A particle in a decomino with one partition

· · A B
C D E F
G H · ·
I J · ·

A to J are unit squares. A wall of zero thickness stands between B and F. Bound the lowest eigenvalue λ of the continuum −∇² in the lettered region, with ψ = 0 on its walls. Which shared edges matter most to the lower bound?

Bounds are rounded outwards (lower ones down, upper ones up). Gaps and losses come from the printed bounds.

Enlarging the region lowers λ, so the enclosing 4×4 box gives λ ≥ π²(1/16 + 1/16) ≥ 1.233. Rounding it into a disc of the same area 10 also lowers it (Faber–Krahn), so λ ≥ 2.4048²π/10 ≥ 1.816. Along a wall-to-wall chord of length ℓ, the kinetic energy is at least π²/ℓ² per unit probability. Summed over the axis-parallel chords through a point, 1/ℓ² is 1/16 + 1/9 = 25/144 in C and D; 1/16 + 1/4 = 5/16 in E; 1/9 + 1/4 = 13/36 in G, H, I and J; 1/4 + 1/4 = 1/2 in A; 1/16 + 1 = 17/16 in F; 1/4 + 1 = 5/4 in B. So λ ≥ 25π²/144 ≥ 1.713.

The inscribed 2×3 rectangle CDGHIJ gives λ ≤ 13π²/36 ≤ 3.565. A better trial state mixes the normalized ground states of two rectangles, each extended by zero: u₁ on CDGHIJ (2×3, level 3.565) and u₂ on CDEF (4×1, level 10.49). Where they overlap, (∫uᵢuⱼ, ∫∇uᵢ·∇uⱼ) is (0.214, 0.369) for u₁u₂. These are rounded to the safe side, and ψ = 50u₁ + 3u₂ has ∫ψ² ≥ 2573.2 and ∫|∇ψ|² ≤ 9117.61, so λ ≤ 3.544.

Hersch's method gives each shared edge its own number p, and adds p∫ψ² over that edge to the energy on one side and −p∫ψ² on the other, which changes nothing in total. Each square then separates into intervals with these Robin coefficients at their ends (∞ at walls), and λ is at least the lowest square's level. The table gives each interval's two coefficients and its ground state, with rounded constants and coordinates measured within the square, and adds up the exact levels, each rounded down.

square | x ends: ground state | y ends: ground state | level ≥
A | (∞, 2.58): sin(2.39x) | (−1.68, ∞): sinh(1.53(1−y)) | 5.72 − 2.34 = 3.38
B | (−2.58, ∞): sinh(2.55(1−x)) | (∞, ∞): sin(πy) | −6.50 + 9.86 = 3.36
C | (∞, −0.15): sin(1.47x) | (−0.56, ∞): sin(1.10(1−y)) | 2.15 + 1.20 = 3.35
D | (0.15, 1.32): cos(1.04x − 0.14) | (−0.1, ∞): sin(1.50(1−y)) | 1.09 + 2.26 = 3.35
E | (−1.32, 2.58): sinh(1.25(1−x) + 0.53) | (∞, 1.68): sin(2.22y) | −1.56 + 4.92 = 3.36
F | (−2.58, ∞): sinh(2.55(1−x)) | (∞, ∞): sin(πy) | −6.50 + 9.86 = 3.36
G | (∞, −0.12): sin(1.49x) | (0.7, 0.56): cos(1.07y − 0.58) | 2.22 + 1.13 = 3.35
H | (0.12, ∞): sin(1.64(1−x)) | (0.67, 0.1): cos(0.812y − 0.69) | 2.70 + 0.65 = 3.35
I | (∞, 0.02): sin(1.58x) | (∞, −0.7): sin(0.921y) | 2.50 + 0.84 = 3.34
J | (−0.02, ∞): sin(1.56(1−x)) | (∞, −0.67): sin(0.963y) | 2.42 + 0.92 = 3.34

Hence λ ≥ 3.34, set by I and J. Subdividing tightens this. Each row below uses the optimal p on its grid for the lower bound, and Rayleigh–Ritz with piecewise biquadratic functions for the upper one. Graded parts grow as 1:3:5:… from both ends.

parts per side | numbers p | functions | lower | upper | gap/upper | time
1 | 11 | 23 | 3.35 | 3.51 | 4.6% | 8 ms
2 equal | 62 | 125 | 3.427 | 3.484 | 1.6% | 20 ms
4 equal | 284 | 569 | 3.454 | 3.479 | 0.72% | 40 ms
8 equal | 1208 | 2417 | 3.4667 | 3.4766 | 0.28% | 0.1 s
8 graded | 1208 | 2417 | 3.4708 | 3.4758 | 0.14% | 0.1 s
16 graded | 4976 | 9953 | 3.4741 | 3.4756 | 0.043% | 0.7 s

The certificate's 3.34 closes 92% of the gap between Faber–Krahn's 1.816 and the upper bound 3.4756.

The undivided squares give 3.358 with optimal p. Here one edge at a time is held at p = 0, a plain Neumann cut, and the others are re-optimized.

edge | size of its best p | λ ≥ | loss
D–E | 1.33 | 3.169 | 0.189
G–I | 0.70 | 3.232 | 0.126
A–E | 1.69 | 3.240 | 0.118
H–J | 0.67 | 3.245 | 0.113
C–G | 0.56 | 3.262 | 0.096
A–B | 2.58 | 3.317 | 0.041
E–F | 2.58 | 3.337 | 0.021
G–H | 0.12 | 3.343 | 0.015
D–H | 0.10 | 3.351 | 0.007
C–D | 0.15 | 3.352 | 0.006
I–J | 0.02 | 3.358 | <0.001

The largest p, 2.58 at A–B (tied with one other), isn't the most needed: its two squares hold <0.1% of the best trial state, and those of D–E hold 13%.